Slowest relaxation of a stirred mixture of 4 species

N particles react by
2A ⇌ A + B, k = 1 forward, 2 back
A + B ⇌ 2B, k = 1 forward, 2 back
A + C ⇌ A + D, k = 1 forward, 1 back
A + C ⇌ B + C, k = 1 forward, 2 back
A + D ⇌ B + D, k = 1 forward, 2 back
B + C ⇌ B + D, k = 1 forward, 1 back
C + D ⇌ 2D, k = 1 forward, 1 back
at rates k·nn′/N, or k·n(n − 1)/N for like reactants. Bound the master equation's least nonzero decay rate Δ, over all compositions, as N → ∞.

All bounds are rounded outwards (lower ones down, upper ones up). The percentage width comes from the printed bounds.

Write dp/dt = −Hp/N. Detailed balance holds at A:B:C:D = 2:1:1:1, so H is similar to a sum of positive terms hᵢⱼ, one for each pair of particles. It conserves n(C) + n(D). Two particles: H = [[2,−2,0], [−2,3,−4], [0,−1,4]] on AA,AB,BB; H = [[2,−1,−2,0], [−1,2,0,−2], [−1,0,3,−1], [0,−1,−1,3]] on AC,AD,BC,BD; H = [[1,−2], [−1,2]] on CD,DD; and H = 0 on any other pair. So a pair term has norm 6.

Upper bounds. The fractions obey a′ = −a² + ab − ac − ad + 2b² + 2bc + 2bd, b′ = a² − ab + ac + ad − 2b² − 2bc − 2bd, c′ = −ac + ad − bc + bd − cd + d², d′ = ac − ad + bc − bd + cd − d². Near an equilibrium, linear observables are eigenfunctions up to an error of order 1/√N, so each nonzero eigenvalue x of the linearized dynamics is at least Δ. Among the species present, its matrix is minus the Jacobian. For absent species it is instead minus the rate matrix of one such particle in that background, which counts as lost when a reaction leaves two of them. A search for equilibria with low x gave these examples. By composition A:B:C:D,
0:0:1:0 has [[2,−2,0,0], [−1,3,0,0], [0,0,0,0], [0,0,0,1]], x(x − 1)²(x − 4) = 0, so Δ ≤ 1.
2:1:0:0 has [[1,−2,0,0], [−1,2,0,0], [0,0,1,−1], [0,0,−1,1]], x²(x − 2)(x − 3) = 0, so Δ ≤ 2.
0:0:1:1 has [[2,−4,0,0], [−2,4,0,0], [0,0,1,−1], [0,0,−1,1]]/2, x²(x − 1)(x − 3) = 0, so Δ ≤ 1.
2:1:6:6 has [[5,−10,0,0], [−5,10,0,0], [0,0,3,−3], [0,0,−3,3]]/5, x²(5x − 6)(x − 3) = 0, so Δ ≤ 6/5.
2:1:1:1 has [[5,−10,0,0], [−5,10,0,0], [0,0,4,−4], [0,0,−4,4]]/5, x²(5x − 8)(x − 3) = 0, so Δ ≤ 8/5.
2:1:2:2 has [[7,−14,0,0], [−7,14,0,0], [0,0,5,−5], [0,0,−5,5]]/7, x²(7x − 10)(x − 3) = 0, so Δ ≤ 10/7.

Lower bounds. H² sums products of pair terms that coincide (≥ 0), share one particle (T) or are disjoint (R ≥ 0). If T + tR ≥ κH for n particles and some fixed t, averaging over the n-subsets of N particles gives T + tR(n − 3)/(N − 3) ≥ κH(N − 2)/(n − 2). For large N the left side is at most H², so Δ ≥ κ/(n − 2). For n = 3, κ is the least generalized eigenvalue away from the zero mode. On the classes of connected states on which H acts:
AAA,AAB,ABB,BBB: H = [[6,−4,0,0], [−6,8,−8,0], [0,−4,10,−12], [0,0,−2,12]], T = [[36,−36,24,0], [−54,78,−96,72], [18,−48,102,−180], [0,6,−30,108]], (κ − 3)(2κ − 15)(κ − 12) = 0, κ = 3
AAC,AAD,ABC,ABD,BBC,BBD: H = [[6,−2,−4,0,0,0], [−2,6,0,−4,0,0], [−4,0,8,−2,−8,0], [0,−4,−2,8,0,−8], [0,0,−2,0,10,−2], [0,0,0,−2,−2,10]], T = [[34,−16,−36,12,24,0], [−16,34,12,−36,0,24], [−36,12,64,−22,−96,24], [12,−36,−22,64,24,−96], [6,0,−24,6,76,−28], [0,6,6,−24,−28,76]], (κ − 2)(κ − 3)(5κ − 31)(2κ − 15)(8κ − 85) = 0, κ = 2
ACC,ACD,ADD,BCC,BCD,BDD: H = [[4,−1,0,−4,0,0], [−2,5,−4,0,−4,0], [0,−2,6,0,0,−4], [−2,0,0,6,−1,0], [0,−2,0,−2,7,−4], [0,0,−2,0,−2,8]], T = [[12,−5,4,−20,4,0], [−10,26,−30,8,−28,24], [4,−15,32,0,12,−36], [−10,2,0,22,−7,4], [4,−14,12,−14,40,−42], [0,6,−18,4,−21,50]], (κ − 3)(2κ² − 9κ + 3)(53κ² − 645κ + 1746) = 0, κ = (9 − √57)/4
CCD,CDD,DDD: H = [[2,−2,0], [−2,4,−6], [0,−2,6]], T = [[2,−6,12], [−6,20,−42], [4,−14,30]], κ² − 6κ + 1 = 0, κ = 3 − 2√2
So Δ ≥ 0.171.
For n = 4, t = 1, κ is the least generalized eigenvalue away from the zero mode. On the classes of connected states on which H acts:
AAAA,AAAB,AABB,ABBB,BBBB: H = [[12,−6,0,0,0], [−12,15,−12,0,0], [0,−9,18,−18,0], [0,0,−6,21,−24], [0,0,0,−3,24]], T + R = [[168,−132,64,0,0], [−264,330,−328,192,0], [96,−246,444,−588,384], [0,48,−196,510,−912], [0,0,16,−114,528]], (κ − 6)(κ − 14)(κ − 22)(κ − 30) = 0, κ = 6
the 8 states connected to AAAC: (κ − 4)(κ − 6)(5κ − 58)(κ − 14)(2κ − 39)(κ − 22)(11κ − 302) = 0, κ = 4
the 9 states connected to AACC: (κ − 6)(κ − 10)(κ − 14)(33κ − 514)(3κ² − 32κ + 62)(321κ² − 13246κ + 134224) = 0, κ = (16 − √70)/3
the 8 states connected to ACCC: (κ − 6)(6κ³ − 101κ² + 390κ − 248)(1467κ³ − 56474κ² + 678072κ − 2550896) = 0, κ = 0.7899
CCCD,CCDD,CDDD,DDDD: H = [[3,−2,0,0], [−3,6,−6,0], [0,−4,9,−12], [0,0,−3,12]], T + R = [[6,−12,12,0], [−18,48,−72,72], [12,−48,114,−216], [0,12,−54,144]], (κ − 6)(κ² − 15κ + 6) = 0, κ = (15 − √201)/2
So Δ ≥ 0.205.

Lower bounds on Δ as n grows. Knabe's version uses only the n-particle gap ε and the pair term's norm, and the other columns are κ/(n − 2):
n | largest matrix | gap ε of H ≥ | Knabe (ε − 6)/(n − 2) | t = 0 | t = 1 | t = 100 | seconds
3 | 6 | 2.438 | none | 0.171 | 0.171 | 0.171 | 0.04
4 | 9 | 2.931 | none | 0.171 | 0.205 | 0.327 | 0.06
5 | 12 | 3.48 | none | 0.171 | 0.239 | 0.467 | 0.06
7 | 20 | 4.533 | none | 0.171 | 0.306 | 0.687 | 0.09
10 | 36 | 6.238 | 0.0297 | 0.171 | 0.404 | 0.872 | 0.2
15 | 72 | 10.24 | 0.326 | 0.171 | 0.557 | 0.973 | 0.3
25 | 182 | 20.92 | 0.648 | 0.171 | 0.779 | 0.9973 | 2

So 0.9973 ≤ Δ ≤ 1, a width of 0.27% of the upper bound. A worst state (uncertified) at n = 25, t = 100 has mean composition ≈0:≈0:73:27%, against 0:0:50:50% for the nearest tied best equilibrium above.